Temple and Schur bounds for Cr₂Cu₂ as a square

Sites 1, 3 are Cr³⁺ (s = 3/2); sites 2, 4 are Cu²⁺ (s = 1/2). H = Σ J Sᵢ·Sⱼ over 4 bonds (model values, cm⁻¹):
J = 12 on 1–2
J = 10 on 2–3, 3–4
J = 9 on 1–4
Bound E(S), the lowest energy of total spin S, and find the ground state's spin.

Bounds are rounded outwards (lower ones down, upper ones up), and the terms of Schur's sum are rounded up. Errors and differences come from the printed numbers.

With S(…) summing spins, H is H₀ = 10 S(1,3)·S(2,4) plus V = 2 S₁·S₂ − S₁·S₄. If S(1,3) and S(2,4) have spins a and b, H₀ has Kambe's levels ε = −5 a(a+1) − 5 b(b+1) + 5 S(S+1). Piece by piece,
  2 S₁·S₂ ≥ −2×(1/2)×(3/2 + 1) = −2.5
  −S₁·S₄ ≥ −(3/2)×(1/2) = −0.75
So V ≥ −2.5 − 0.75 = −3.25.

By Weyl, a sector's nth level is at least its nth ε − 3.25; ρ is this bound for n = 2. Its first Kambe state has ⟨H⟩ = η ≥ E, where each bond of V adds J × projection factors × the dot product of the groups it joins. V's squared elements w to other states follow from 6j symbols, and only nonzero ones are listed. Temple gives E ≥ η − Σw/(ρ − η) if η < ρ. The Schur complement gives E ≥ L if L < ρ and Σ w/(ε − 3.25 − L) ≤ η − L.

S = 2, 4 multiplets: (a, b) = (3, 1) at ε = −40, (2, 1) at −10, (2, 0) at 0, (1, 1) at 10.
  η = −40 + 2×(1/2)×(1/2)×(−4) − 1×(1/2)×(1/2)×(−4) = −41, and ρ = −13.25.
  To (2, 1) at −10: w = (2 − 1)²×7/40 = 0.175
  To (2, 0) at 0: w = (2 + 1)²×21/80 = 2.3625
  Temple: E ≥ −41 − 2.5375/27.75 ≥ −41.0915.
  Schur: L = −41.0688 works, as 0.175/27.8188 + 2.3625/37.8188 ≤ 0.0063 + 0.06247 = 0.06877 ≤ 0.0688.

S = 1, 4 multiplets: (a, b) = (2, 1) at ε = −30, (1, 1) at −10, (0, 1) at 0, (1, 0) at 0.
  η = −30 + 2×(1/2)×(1/2)×(−3) − 1×(1/2)×(1/2)×(−3) = −30.75, and ρ = −13.25.
  To (1, 1) at −10: w = (2 − 1)²×1/4 = 0.25
  To (1, 0) at 0: w = (2 + 1)²×1/2 = 4.5
  Temple: E ≥ −30.75 − 4.75/17.5 ≥ −31.0215.
  Schur: L = −30.9268 works, as 0.25/17.6768 + 4.5/27.6768 ≤ 0.01415 + 0.1626 = 0.17675 ≤ 0.1768.

Diagonalization certifies −41.061567 ≤ E(2) ≤ −41.061566. Errors from that upper end, relative to η − E ≈ −41 + 41.061566 = 0.061566, with Schur and Ritz keeping the lowest Kambe states exactly:
  Weyl: ≥ −43.25 (3555%)
  Temple: ≥ −41.0915 (49%)
  1 state: ≥ −41.0688 (12%), ≤ −41 (100%)
  2 states: ≥ −41.0664 (7.9%), ≤ −41.0056 (91%)
  3 states: ≥ −41.061571 (<0.01%), ≤ −41.061512 (0.088%)
Second-order perturbation theory, −41 − 0.175/30 − 2.3625/40 ≈ −41.0649, is too low by 5.4% of η − E.

For other spins Weyl gives E(0) ≥ −23.25 from (1, 1), E(3) ≥ −13.25 from (3, 1), E(4) ≥ 26.75 from (3, 1). So S = 2 is lowest, by between −30.9268 + 41.061566 = 10.134766 and −30.75 + 41.061567 = 10.311567 cm⁻¹.